Ground state of 11 particles with the Yukawa repulsion exp(−2r)/r on a spherical cap

11 identical classical particles lie on the part z ≥ −1/2 of the sphere ρ² + z² = 1 (ρ is the distance from the z axis). Each of the 55 pairs adds v = exp(−2r)/r, with r the straight-line distance. Enclose the lowest energy E₀ over all configurations.

Bounds, including the cost of any other n, are rounded outwards (lower ones down, upper ones up). Gaps come from the printed bounds.

The tangent in r² at r = 1.48 gives v ≥ 0.10433 − 0.03165r² (rounded outwards). All points lie in a ball of squared radius 1, so Σ_pairs r² ≤ 121, and E₀ ≥ 1.90. A regular 11-gon at ρ = 1 has the distances 0.563, 1.081, 1.511, 1.819, 1.98. Unrounded, they give v = 0.575, 0.106, 0.0322, 0.0145, 0.00964, so E₀ ≤ 8.12.

The best of 600 numerical descents (point group C5v), with its particles grouped by place on the meridian, and with distances and energies from the unrounded positions:
particles | ρ | z | azimuths φ (°) | nearest r | Σv within
1 | 0 | 1 | – | 1.076 | 0
5 | 0.907 | 0.422 | 0 72 144 216 288 | 1.066 | 0.64839
5 | 0.866 | −0.5 | 36 108 180 252 324 | 1.018 | 0.75363
Pairs between rows add 0.54094 (1 with 2), 0.09036 (1 with 3), 1.33027 (2 with 3). The total, verified and rounded up, gives E₀ ≤ 3.36359.

Let K(x, x′) = Σ_m K_m(s, s′) cos m(φ − φ′), s being the place on the meridian. If each K_m is a positive semidefinite form in a few functions of s, then Σ_ij K, with i = j included, is a sum of squares. Subtracting it and sharing the one-body terms among the pairs gives E₀ ≥ 55 min [v − 2K(x, x′) + W(x) + W(x′)] with W = −K(x, x)/10. With functions adapted to the trial configuration above, a semidefinite program picks K at sampled positions, and the minimum is then bounded rigorously on small cells that cover all positions. Its dual, the relaxed optimum, is a pair distribution that no configuration need have. The table gives its (uncertified) particle count and mean z in zones cut midway between the rows above. Gaps are relative to 11a|v′(a)| = 3.80, with a = 1.07 the median nearest distance.
functions for m = 0, 1, … | relaxed optimum | lower bound | gap | seconds
3 1 1 | 2.19 at 0.88, 1.48 at 0.7, 7.33 at −0.45 | 1.91 | 38% | 5.9
4 2 2 1 | 0.76 at 0.92, 5.09 at 0.45, 5.15 at −0.49 | 3.044 | 8.4% | 6.3
5 4 3 2 2 1 | 0.93 at 1, 4.99 at 0.43, 5.08 at −0.5 | 3.36015 | 0.091% | 8.9
7 6 5 4 4 3 2 1 | 1 at 1, 5 at 0.42, 5 at −0.5 | 3.36300 | 0.016% | 12

A harmonic costs nothing on a thin ring where its own sum vanishes. On the trial's first row of 5, the unrounded angles give Σ_ij cos m(φ − φ′) = 0, 0, 0, 0, 25, 0, 0 for m = 1 to 7. Most of the best kernel's gap of 0.00059 is lost in passing from sampled positions to whole cells.

The number n of particles with z > cos(3π/16) ≈ 0.831 is 1 in the trial and 1 in the best kernel's relaxed optimum. Once n is fixed, pairs with two, one or no particles there can have separate minima. For n = 1 a new kernel gives 10 × 0.06311799 + 45 × 0.06070717 ≥ 3.36300. One more kernel is made for n = 0 and one for n = 2 to 11 together (24 s in all), and each n takes the best bound from any kernel, the earlier ones included:
n | E, at least
0 | 3.45596
1 | 3.36300
2 | 3.43149
3 | 3.49859
4 to 11 | 3.55905
Every ground state thus has n = 1, and any other n costs at least 0.067 more. In all, 3.36300 ≤ E₀ ≤ 3.36359, a gap of 0.016% against the tangent's 39%.